The order of the 1s 2ℓ levels of the two-electron ion with Z = 1.2

Two electrons move in continuous space around a fixed nucleus of charge 1.2. In atomic units,
H = p₁²/2 + p₂²/2 − 1.2/r₁ − 1.2/r₂ + 1/r₁₂.
Without the repulsion, the lowest ³S, the second ¹S, the lowest ³P° and the lowest ¹P° levels coincide, in the shell 1s 2ℓ. The superscripts 1 and 3 mean symmetry and antisymmetry in the positions of 1 and 2. The mark ° means odd parity. In all these sectors the continuum starts at E∞ = −0.72, the 1s energy of the one-electron ion. Prove in which order the levels lie, by enclosing their binding energies B = E∞ − E.

Bounds and intervals are rounded outwards (lower ends down, upper ends up). So are the percentages, which come from the printed intervals.

First-order perturbation theory, which proves no order, starts from B = 0.1800 and raises the energies by these amounts:
level | direct repulsion | exchange | B
³S | 0.2519 | −0.0263 | −0.0456
¹S | 0.2519 | 0.0263 | −0.0982
³P° | 0.2914 | −0.0205 | −0.0909
¹P° | 0.2914 | 0.0205 | −0.1319
It suggests the energy order ³S < ³P° < ¹S < ¹P°.

A proof needs an upper bound on one level to fall below a lower bound on another. Bazley's projection replaces 1/r₁₂ by the inverse of the matrix of r₁₂ on j hydrogenic states, which by Cauchy–Schwarz lowers every level. It bounds B for each level and for the next one of its sector:
level | j | B ≤ | next level's B ≤ | exponents of r₁, r₂ in its trial function
³S | 15 | 0.0120 | 0.0038 | (1.2, 0.3) (1.4, 1.4)
¹S | 15 | 0.0095 | 0.0033 | (1.2, 0.3) (1.4, 1.4)
³P° | 18 | 0.0054 | 0.0024 | (1.2, 0.23) (1.4, 1.4)
¹P° | 18 | 0.0053 | 0.0023 | (1.2, 0.082) (1.4, 1.4)

With ρ the bound on the next level, Temple's inequality E ≥ ⟨H⟩ − σ²/(ρ − ⟨H⟩) turns a function of small variance σ² into a lower bound, and Lehmann's method picks the best one. Rayleigh–Ritz gives the upper bound. The functions are those exponentials times angular factors and polynomials of degree up to Ω in r₁, r₂, r₁₂. Some exponents were tuned beforehand with dozens of terms, which the times leave out. Brackets give the best interval for B so far, Bazley's bound included. A level is refined, up to Ω = 11 or 380 terms, only while its interval overlaps another's, and otherwise keeps its last one.
Ω = 1 (up to 4 terms, 0.04 s): ³S [0.0079, 0.0120], ¹S [0, 0.0095], ³P° [0.0031, 0.0054], ¹P° [0.00498, 0.00522]. In energy, this puts ³S below ³P° and ¹P°.
Ω = 2 (up to 12 terms, 0.07 s): ³S [0.0104, 0.0120], ¹S [0.0061, 0.0095], ³P° [0.00458, 0.00533], ¹P° [0.00499, 0.00522]. In energy, this puts ³S below ¹S; ¹S below ³P° and ¹P°.
Ω = 3 (up to 28 terms, 0.1 s): ³P° [0.00494, 0.00533], ¹P° [0.00500, 0.00520]. Nothing new is decided.
Ω = 4 (up to 55 terms, 0.3 s): ³P° [0.00505, 0.00529], ¹P° [0.00501, 0.00519]. Nothing new is decided.
Ω = 5 (up to 96 terms, 0.8 s): ³P° [0.005084, 0.005115], ¹P° [0.00501, 0.00517]. Nothing new is decided.
Ω = 6 (up to 154 terms, 2 s): ³P° [0.0050910, 0.0050953], ¹P° [0.00502, 0.00513]. Nothing new is decided.
Ω = 7 (up to 232 terms, 7 s): ³P° [0.00509242, 0.00509311], ¹P° [0.005021, 0.005072]. In energy, this puts ³P° below ¹P°.

So the energies obey ³S < ¹S < ³P° < ¹P°. Between neighbours whose order is proved, B falls by 8.6 to 50% from ³S to ¹S, 16 to 47% from ¹S to ³P° and 0.40 to 1.5% from ³P° to ¹P°. First order misplaces ³P° below ¹S. Upper bounds on the energies alone would have put, for example, ¹P° below ³P° at Ω = 3.